Energy bounds for the spin-½ XXZ chain with bonds from the substitution A → ABB, B → AAA

An infinite chain has spins Sₙ of length ½ (ħ = 1). A bond of type A adds SˣₙSˣₙ₊₁ + SʸₙSʸₙ₊₁ + 0.5 SᶻₙSᶻₙ₊₁ to H, and one of type B adds −(SˣₙSˣₙ₊₁ + SʸₙSʸₙ₊₁) − 0.5 SᶻₙSᶻₙ₊₁. The letters are those of the infinite word that A → ABB, B → AAA generates. Bound the ground-state energy per site, e.

Bounds are rounded outwards (lower ones down, upper ones up). Gaps come from the printed bounds.

The word begins ABBAAAAAAABBABBABBABBABB. The letter counts transform by [[1, 3], [2, 0]], with leading eigenvalue 3, so A and B have frequencies 3/5 and 2/5. Counting longer words in the substituted ones gives theirs likewise. Share each term equally among the windows of three spins that hold it. H is the sum of the windows' operators, so e is at least the mean of their lowest levels.

bonds | frequency | operator | lowest level
AA | 2/5 | 0.5 (Sˣ₁Sˣ₂ + Sʸ₁Sʸ₂) + 0.25 Sᶻ₁Sᶻ₂ + 0.5 (Sˣ₂Sˣ₃ + Sʸ₂Sʸ₃) + 0.25 Sᶻ₂Sᶻ₃ | −(1 + √33)/16 ≈ −0.42154
AB | 1/5 | 0.5 (Sˣ₁Sˣ₂ + Sʸ₁Sʸ₂) + 0.25 Sᶻ₁Sᶻ₂ − 0.5 (Sˣ₂Sˣ₃ + Sʸ₂Sʸ₃) − 0.25 Sᶻ₂Sᶻ₃ | −0.375
BA | 1/5 | −0.5 (Sˣ₁Sˣ₂ + Sʸ₁Sʸ₂) − 0.25 Sᶻ₁Sᶻ₂ + 0.5 (Sˣ₂Sˣ₃ + Sʸ₂Sʸ₃) + 0.25 Sᶻ₂Sᶻ₃ | −0.375
BB | 1/5 | −0.5 (Sˣ₁Sˣ₂ + Sʸ₁Sʸ₂) − 0.25 Sᶻ₁Sᶻ₂ − 0.5 (Sˣ₂Sˣ₃ + Sʸ₂Sʸ₃) − 0.25 Sᶻ₂Sᶻ₃ | (1 − √33)/16 ≈ −0.29654

So e ≥ −0.3780.

On four spins equal shares give −0.3934. Shares may depend on the word, if they still add up along the chain. These optimized and rounded ones do better:

bonds | frequency | operator | lowest level
AAA | 1/3 | 0.15 (Sˣ₁Sˣ₂ + Sʸ₁Sʸ₂) + 0.25 Sᶻ₁Sᶻ₂ + 0.7 (Sˣ₂Sˣ₃ + Sʸ₂Sʸ₃) + 0.15 (Sˣ₃Sˣ₄ + Sʸ₃Sʸ₄) + 0.25 Sᶻ₃Sᶻ₄ | −0.4236
AAB | 1/15 | 0.15 (Sˣ₁Sˣ₂ + Sʸ₁Sʸ₂) + 0.25 Sᶻ₁Sᶻ₂ + 0.85 (Sˣ₂Sˣ₃ + Sʸ₂Sʸ₃) + 0.25 Sᶻ₂Sᶻ₃ − (Sˣ₃Sˣ₄ + Sʸ₃Sʸ₄) − 0.5 Sᶻ₃Sᶻ₄ | −0.7074
ABB | 1/5 | 0 | 0
BAA | 1/15 | −(Sˣ₁Sˣ₂ + Sʸ₁Sʸ₂) − 0.5 Sᶻ₁Sᶻ₂ + 0.85 (Sˣ₂Sˣ₃ + Sʸ₂Sʸ₃) + 0.25 Sᶻ₂Sᶻ₃ + 0.15 (Sˣ₃Sˣ₄ + Sʸ₃Sʸ₄) + 0.25 Sᶻ₃Sᶻ₄ | −0.7074
BAB | 2/15 | −(Sˣ₁Sˣ₂ + Sʸ₁Sʸ₂) − 0.5 Sᶻ₁Sᶻ₂ + Sˣ₂Sˣ₃ + Sʸ₂Sʸ₃ + 0.5 Sᶻ₂Sᶻ₃ − (Sˣ₃Sˣ₄ + Sʸ₃Sʸ₄) − 0.5 Sᶻ₃Sᶻ₄ | −1.0010
BBA | 1/5 | 0 | 0

So e ≥ −0.3690.

From above, cut the chain into blocks in symmetrized ground states, so that cut bonds average to zero. For example, open blocks have ground energies −0.625 for A, −0.375 for B, −1.356 for AAA, −1.152 for AAB, −1.102 for ABB and −1.001 for BAB. Optimized cuts give e ≤ −0.262 for blocks of up to 2 spins, −0.297 for 4, −0.311 for 6, −0.316 for 8, −0.321 for 10, −0.323 for 12 and −0.325 for 14. With up to six, the main blocks are ABBAB (40% of the spins), AAAAA (20%) and AAAAB (20%). After 6 substitutions A and B become blocks of 729 and 729 spins that tile the chain with the frequencies of A and B. On them, matrix-product states of bond dimension 16 have energies of at most −247.74 and −241.95, so the mean energy over the mean length gives e ≤ −0.336.

In the optimized lower bounds below, each window may pass to the next any operator on their common spins, which can beat the shares printed above. A gap is the distance to −0.336, as a fraction of |e| ≈ 0.336.

spins | words | equal shares | gap | optimized | gap | time
3 | 4 | −0.3780 | 13% | −0.3780 | 13% | 0.1 s
4 | 6 | −0.3934 | 17% | −0.369 | 9.8% | 0.4 s
5 | 8 | −0.364 | 8.3% | −0.351 | 4.5% | 1 s
6 | 10 | −0.370 | 10% | −0.351 | 4.5% | 2 s

Hence −0.351 ≤ e ≤ −0.336. The lower bound comes from the optimized windows of five spins in this table, by a separate certificate that is not printed.